Bounds on the lowest ²B₂ and ⁴B₂ levels of Li₂H₂⁵⁺ (R × 5R/4 rectangle, R = 1.25 bohr)

Three electrons move in the continuum around fixed nuclei: Li(1), Li(2), H(1) and H(2) go round a rectangle, whose side Li(1)–Li(2) is R and whose side Li(2)–H(1) is 5R/4, where R = 1.25. In atomic units Ĥ = h₁ + h₂ + h₃ + 1/r₁₂ + 1/r₁₃ + 1/r₂₃, with h = −∇²/2 − 3/r_Li(1) − 3/r_Li(2) − 1/r_H(1) − 1/r_H(2). Energies omit the nuclear repulsion, 1/1.25 + 9/1.25 + 2·3/1.5625 + 2·3/2.001 ≈ 14.839. The point group is C2v, with Li(1) at (0, −0.63, −0.39), Li(2) at (0, 0.63, −0.39), H(1) at (0, 0.63, 1.17) and H(2) at (0, −0.63, 1.17). In each of the sectors ²B₂ (transforming like y) and ⁴B₂, the levels are E₀ ≤ E₁ ≤ …, with each multiplet counted once. Enclose E₀.

Bounds are rounded outwards (lower ones and ρ down, upper ones up). Percentage gaps come from the printed numbers.

The simplest bound unites the centres. With the hydrogen-like g_A = −∇²/2 − 8/r_A, h = (3/8)g_Li(1) + (3/8)g_Li(2) + (1/8)g_H(1) + (1/8)g_H(2), so dropping the repulsion and filling each g's shells gives at least −72 for doublets (1s² 2s) and −48 for quartets (1s 2s 2p). The states of h below −1.66 are counted by the eigenvalues above 1 of its Birman–Schwinger kernel. Expanding that in 2024 Sturmians, with a bound on the rest, shows that eigenvalue number 28 is at most 0.972, so there are only 27: 11×a₁ + 7×b₂ + 6×b₁ + 3×a₂. Gaussian orbitals |i⟩ approximate those, and 5×a₁ + 2×b₁ + 4×b₂ + a₂ more allow for correlation. Bounds on their residuals prove h ≥ Σ eᵢ|i⟩⟨i| − 1.66(1 − P), where P projects on all 39. These are the main ones used below, with their radius about the centre of charge, their mean inverse distance from each kind of centre (which shows where they sit) and their e:

orbital | √⟨r²⟩ | ⟨1/r_Li(1)⟩ | ⟨1/r_H(1)⟩ | e
1a₁ | 0.831 | 1.88 | 0.59 | −8.550
1b₂ | 0.928 | 2.03 | 0.57 | −7.434
2a₁ | 1.23 | 0.81 | 1.07 | −4.961
1b₁ | 1.26 | 0.90 | 0.57 | −4.327
3a₁ | 1.7 | 0.80 | 0.58 | −3.718
2b₂ | 1.6 | 0.72 | 0.96 | −3.692
4a₁ | 1.4 | 0.99 | 0.55 | −3.597
5a₁ | 1.7 | 0.71 | 0.72 | −3.123
1a₂ | 1.7 | 0.74 | 0.51 | −3.053
3b₂ | 2.0 | 0.73 | 0.42 | −2.972

Without repulsion a configuration has its bare energy, the sum of its e. Bazley's projection restores part of the repulsion: by Cauchy–Schwarz, 1/r₁₂ is at least the operator that is (Q r₁₂ Q)⁻¹ on a set Q of orbital pairs and 0 elsewhere. One use of it is to split Ĥ into pairs, as half the sum of hᵢ + hⱼ + 2/rᵢⱼ. Each term is then above −14.395 (³B₂) as a triplet and −14.877 (¹A₁) as a singlet. That gives (3/4)(−14.395 − 14.877) ≥ −21.954 for doublets, which have on average 3/2 pairs of each kind, and (3/2)(−14.395) ≥ −21.593 for quartets, whose three pairs are all triplets. With the three projected repulsions kept together, a state with an electron outside P is only known to lie above the other two electrons' bound plus that electron's −1.66. That is a ceiling on the bounds, at −15.899 − 1.66 = −17.559 for doublets and −15.179 − 1.66 = −16.839 for quartets. With all pairs in Q, the sectors with the lowest bounds are:

sector | lowest configuration | bare | configurations | E₀ ≥
²B₂ | (1a₁)² 1b₂ | −8.550 − 8.550 − 7.434 = −24.534 | 5160 | −21.251
²A₁ | 1a₁ (1b₂)² | −8.550 − 7.434 − 7.434 = −23.418 | 5280 | −20.186
²B₁ | (1a₁)² 1b₁ | −8.550 − 8.550 − 4.327 = −21.427 | 4720 | −18.676
²A₂ | 1a₁ 1b₂ 1b₁ | −8.550 − 7.434 − 4.327 = −20.311 | 4600 | −17.907
⁴B₂ | 1a₁ 1b₂ 2a₁ | −8.550 − 7.434 − 4.961 = −20.945 | 2371 | −18.777
⁴A₂ | 1a₁ 1b₂ 1b₁ | −8.550 − 7.434 − 4.327 = −20.311 | 2224 | −17.991
⁴A₁ | 1a₁ 1b₂ 2b₂ | −8.550 − 7.434 − 3.692 = −19.676 | 2336 | −17.681
⁴B₁ | 1a₁ 1b₂ 1a₂ | −8.550 − 7.434 − 3.053 = −19.037 | 2208 | −17.022

The next bare energies in ²B₂ are 1a₁ 1b₂ 2a₁ at −20.945, (1a₁)² 2b₂ at −20.792 and (1a₁)² 3b₂ at −20.072. The next bare energies in ⁴B₂ are 1a₁ 1b₂ 3a₁ at −19.702, 1a₁ 1b₂ 4a₁ at −19.581 and 1a₁ 1b₂ 5a₁ at −19.107. With Q limited to pairs of the lowest orbitals (50 s in all), the ceiling and the first two levels' bounds are:

orbitals | ²B₂ ceiling | E₀ ≥ | E₁ ≥ | ⁴B₂ ceiling | E₀ ≥ | E₁ ≥
2 | −17.660 | −21.551 | −20.202 | −16.900 | −20.202 | −18.959
3 | −17.653 | −21.542 | −19.686 | −16.899 | −18.958 | −18.925
4 | −17.650 | −21.538 | −19.683 | −16.899 | −18.958 | −18.925
6 | −17.635 | −21.507 | −18.948 | −16.894 | −18.896 | −18.832
9 | −17.623 | −21.456 | −18.936 | −16.875 | −18.865 | −17.799
13 | −17.617 | −21.435 | −18.779 | −16.871 | −18.844 | −17.670
27 | −17.608 | −21.404 | −18.760 | −16.864 | −18.828 | −17.637
33 | −17.587 | −21.351 | −18.722 | −16.848 | −18.797 | −17.599
39 | −17.559 | −21.251 | −18.698 | −16.839 | −18.777 | −17.570

For a normalized ψ of K symmetrized correlated Gaussians, λ = ⟨Ĥ⟩ is an upper bound and r = (Ĥ − λ)ψ is the residual. If λ < ρ ≤ E₁, then (Ĥ − E₀)(Ĥ − ρ) ≥ 0, which gives Temple's E₀ ≥ λ − ‖r‖²/(ρ − λ). Even with half its kinetic energy, h is certified to stay above −14.2. So with T the electrons' kinetic energy and any s > 0, Ĥ + c ≥ (T + s)/2 for c = 42.6 + s/2. Dividing the product by Ĥ + c discounts the residual's short wavelengths, and gives the weighted bound E₀ ≥ λ − μ(ρ + c)/(ρ − λ) for a certified μ ≥ 2⟨r|(T + s)⁻¹|r⟩. Both norms are rounded up far enough to cover the rounding of λ.

²B₂ has ρ = −18.698, s = 10 and c = 47.6:

K | λ | ‖r‖² | μ | Temple's bound | weighted bound | seconds
2 | −20.508 | 55.4 | 0.773 | −51.2 | −32.852 | 0.3
4 | −20.882 | 47.5 | 0.350 | −42.7 | −25.514 | 0.6
8 | −21.012 | 28.7 | 0.119 | −33.5 | −22.499 | 1.1
16 | −21.065 | 19.3 | 0.0444 | −29.22 | −21.608 | 3.1
32 | −21.083 | 11.3 | 0.0149 | −25.83 | −21.264 | 8.7
64 | −21.0892 | 5.85 | 0.00417 | −23.54 | −21.1397 | 31
128 | −21.0907 | 3.39 | 0.000913 | −22.51 | −21.1018 | 120

In the last row ρ − λ = 2.3927, so the weighted bound subtracts 0.000913·28.902/2.3927 ≤ 0.0111.

⁴B₂ has ρ = −17.57, s = 10 and c = 47.6:

K | λ | ‖r‖² | μ | Temple's bound | weighted bound | seconds
2 | −18.401 | 47.7 | 0.460 | −75.9 | −35.025 | 0.2
4 | −18.559 | 31.2 | 0.192 | −50.2 | −24.389 | 0.5
8 | −18.664 | 23.5 | 0.111 | −40.2 | −21.711 | 1.2
16 | −18.710 | 16.7 | 0.0513 | −33.4 | −20.062 | 2.6
32 | −18.735 | 9.54 | 0.0170 | −26.93 | −19.174 | 8.1
64 | −18.742 | 5.89 | 0.00493 | −23.77 | −18.869 | 27
128 | −18.7443 | 2.95 | 0.00120 | −21.26 | −18.7750 | 96

In the last row ρ − λ = 1.1743, so the weighted bound subtracts 0.00120·30.03/1.1743 ≤ 0.0307.

Here are the lower bounds together. In brackets is each one's gap to the best upper bound, relative to the ionization energy (the ion's ground energy, from a separate trial function, less this level's upper bound: −15.846 + 21.090 = 5.244 for ²B₂) and the mean electron repulsion (2.091 for ⁴B₂).

method | ²B₂ | ⁴B₂
united centres | −72 (971%) | −48 (1399%)
bare | −24.534 (66%) | −20.945 (105%)
pairs | −21.954 (16%) | −21.593 (136%)
Bazley, 39 orbitals | −21.251 (3.1%) | −18.777 (1.6%)
Temple | −22.51 (27%) | −21.26 (120%)
weighted | −21.1018 (0.21%) | −18.7750 (1.5%)
E₀ ∈ | [−21.1018, −21.0907] | [−18.7750, −18.7443]

⁴B₂ − ²B₂ is in [2.3157, 2.3575], and the first row whose bound on ⁴B₂ proves that order is "bare". Adding at least 14.838 for the centres puts ²B₂ above −6.264, at least 5.458 above separated ground-state Li⁺ + Li²⁺ + H⁺ + H⁺ (at most −(3 − 5/16)² − 9/2 ≤ −11.722, by a screened 1s² trial function). Adding at least 14.838 for the centres puts ⁴B₂ above −3.937, at least 5.563 above separated ground-state Li²⁺ + Li²⁺ + H + H⁺ (−9/2 − 9/2 − 1/2 = −9.5). The lowest doublet is ²B₂, as the same methods give ²A₁ ≥ −20.186, ²B₁ ≥ −18.676 and ²A₂ ≥ −17.907. The lowest quartet is ⁴B₂, as the same methods give ⁴A₂ ≥ −17.991, ⁴A₁ ≥ −17.681 and ⁴B₁ ≥ −17.022. The last trial functions have these means, which are not bounds (Σ runs over the electrons or their pairs, and equivalent centres are averaged):

state | kinetic energy | r₁₂ | Σ1/rᵢⱼ | Σ1/r_Li(1) | Σ1/r_H(1)
²B₂ | 12.131 | 1.20 | 3.246 | 5.489 | 1.768
⁴B₂ | 11.285 | 1.63 | 2.091 | 4.585 | 2.306